Replacing the long-range repulsion in a C₁₀H₁₀ non-Kekulé diradical with one hexagon by a short-range lower bound

The molecule is C₁₀H₁₀, with the SMILES [CH2]C(=C)c1ccc([CH2])cc1. Its 10 carbons, numbered in that order, have one π orbital each, and the 10 bonds are 1–2–3, 4–5–6–7–8, 9–10, 2–4, 4–10 and 7–9. The Hamiltonian is H = −t Σ hᵢⱼ + U Σ nᵢ↑nᵢ↓ + Σ Vᵢⱼ(nᵢ − 1)(nⱼ − 1), where hᵢⱼ = Σσ (c†ᵢσ cⱼσ + h.c.) hops along a bond. Here t = 2.4 eV and U = 11.26 eV. The geometry is idealized as flat, with bonds of 1.4 Å, regular rings, radial bonds from the rings and 120° angles in the chains; 1–2–4–5 is trans. The last sum has each pair of atoms once. At r Å apart, Vᵢⱼ is Ohno's form U/√(1 + (Ur/14.4)²) rounded to 0.01 eV, which at the shortest distances gives 7.59 eV at 1.40 Å, 5.25 eV at 2.425 Å and 4.68 eV at 2.80 Å.

E₀ is the lowest energy of this finite Pariser–Parr–Pople model with 10 π electrons. How much of the repulsion can a short-range model keep, while staying below it as an operator?

Bounds are rounded outwards (lower ones down, upper ones up), and the uniform repulsion W is rounded down. Errors come from the printed numbers.

Up to one-body terms the repulsion is ½Σᵢⱼ Vᵢⱼnᵢnⱼ, with Vᵢᵢ = U. Its rows for inequivalent atoms are:
atom 1: 11.26, 7.59, 5.25, 5.25, 3.67, 2.87, 2.77, 2.20, 3.28, 4.68
atom 2: 7.59, 11.26, 7.59, 7.59, 5.25, 3.67, 3.28, 2.51, 3.67, 5.25
atom 4: 5.25, 7.59, 5.25, 11.26, 7.59, 5.25, 4.68, 3.28, 5.25, 7.59
atom 5: 3.67, 5.25, 4.68, 7.59, 11.26, 7.59, 5.25, 3.67, 4.68, 5.25
atom 6: 2.87, 3.67, 3.28, 5.25, 7.59, 11.26, 7.59, 5.25, 5.25, 4.68
atom 7: 2.77, 3.28, 2.77, 4.68, 5.25, 7.59, 11.26, 7.59, 7.59, 5.25
atom 8: 2.20, 2.51, 2.20, 3.28, 3.67, 5.25, 7.59, 11.26, 5.25, 3.67

Put xᵢ = nᵢ − 1, so that Σxᵢ = 0; all eigenvalues below are on such neutral vectors. If V − W is positive semidefinite on them, dropping ½x·(V − W)x can only lower the energy. This is Onsager's argument, and it leaves the repulsion W and a one-body potential. The simpler model's ground state, tried in the full H, also gives an upper bound. A uniform on-site W can be as large as V's least eigenvalue, 1.700 eV, whose charge pattern is (0.12, −0.37, 0.12, 0.54, −0.36, 0.28, −0.34, 0.07, 0.28, −0.36). With W = 1.7 eV, the dropped term's mean in H's numerical ground state is spread over V's eigenvectors as follows.

eigenvalue v | ⟨x²⟩ along it | ½(v − 1.7)⟨x²⟩
1.700 | 0.7872 | 0.000
2.176 | 0.5966 | 0.142
3.036 | 0.5554 | 0.371
3.253 | 0.5124 | 0.398
4.907 | 0.3081 | 0.494
5.759 | 0.2548 | 0.517
9.222 | 0.1356 | 0.510
9.235 | 0.1897 | 0.715
17.875 | 0.0661 | 0.535

A small semidefinite program then chooses, for each of three ranges, a W that is positive semidefinite on neutral vectors and makes that mean nearly least, and V − W ⪰ 0 is checked exactly after rounding. The table has one entry of each symmetry class where some W isn't 0.

atom or pair | V | W on-site | W up to one bond | W up to two bonds
1 | 11.26 | 5.75 | 5.13 | 7.68
2 | 11.26 | 0.16 | 3.17 | 7.03
4 | 11.26 | 1.59 | 3.62 | 5.52
5 | 11.26 | 1.29 | 4.57 | 4.73
6 | 11.26 | 2.90 | 5.37 | 7.37
7 | 11.26 | 0.77 | 2.87 | 7.37
8 | 11.26 | 5.43 | 4.96 | 9.35
1–2 | 7.59 | 0 | 0.82 | 4.03
2–4 | 7.59 | 0 | 1.27 | 3.11
4–5 | 7.59 | 0 | 1.07 | 1.78
5–6 | 7.59 | 0 | 2.10 | 2.49
6–7 | 7.59 | 0 | 1.13 | 3.85
7–8 | 7.59 | 0 | 0.50 | 5.01
1–3 | 5.25 | 0 | 0 | 2.67
1–4 | 5.25 | 0 | 0 | 1.46
2–5 | 5.25 | 0 | 0 | 0.49
4–6 | 5.25 | 0 | 0 | 0.54
5–7 | 5.25 | 0 | 0 | 0.41
5–10 | 5.25 | 0 | 0 | −0.22
6–8 | 5.25 | 0 | 0 | 2.69
6–9 | 5.25 | 0 | 0 | 1.55

Each interacting model's energy is certified by Barta's inequality in Lieb's cone of spin-reflection-positive states, in about 0.1 s. The best determinant found, with Sᶻ = 1, gives −19.603 eV, which is 1.053 eV above the last row's upper bound. Errors are measured from that bound, as shares of this correlation energy.

W | largest eigenvalue of V − W | dropped term's mean in H's state | Σ⟨nᵢ↑nᵢ↓⟩ in the simpler model | E₀ ≥ | E₀ ≤ | lower bound's error
none (Hartree) | 17.88 | 6.576 | degenerate | −28.647 | – | 759%
uniform on-site | 16.18 | 3.682 | 2.03 | −24.992 | −19.817 | 412%
on-site | 15.03 | 2.673 | 1.87 | −23.751 | −20.117 | 294%
up to one bond | 12.17 | 1.201 | 1.80 | −21.979 | −20.504 | 126%
up to two bonds | 2.21 | 0.458 | 1.74 | −21.133 | −20.637 | 45%
all of V | 0.00 | 0.000 | 1.70 | −20.657 | −20.656 | –

Cutting V off in the fluctuations x, while keeping the one-body potential, isn't safe. Taking U alone or U and the bonds' Vᵢⱼ as W leaves least eigenvalues of −9.56 and −11.03 eV in V − W, and gives energies of about −11.881 and −25.312 eV, the first of which is above E₀.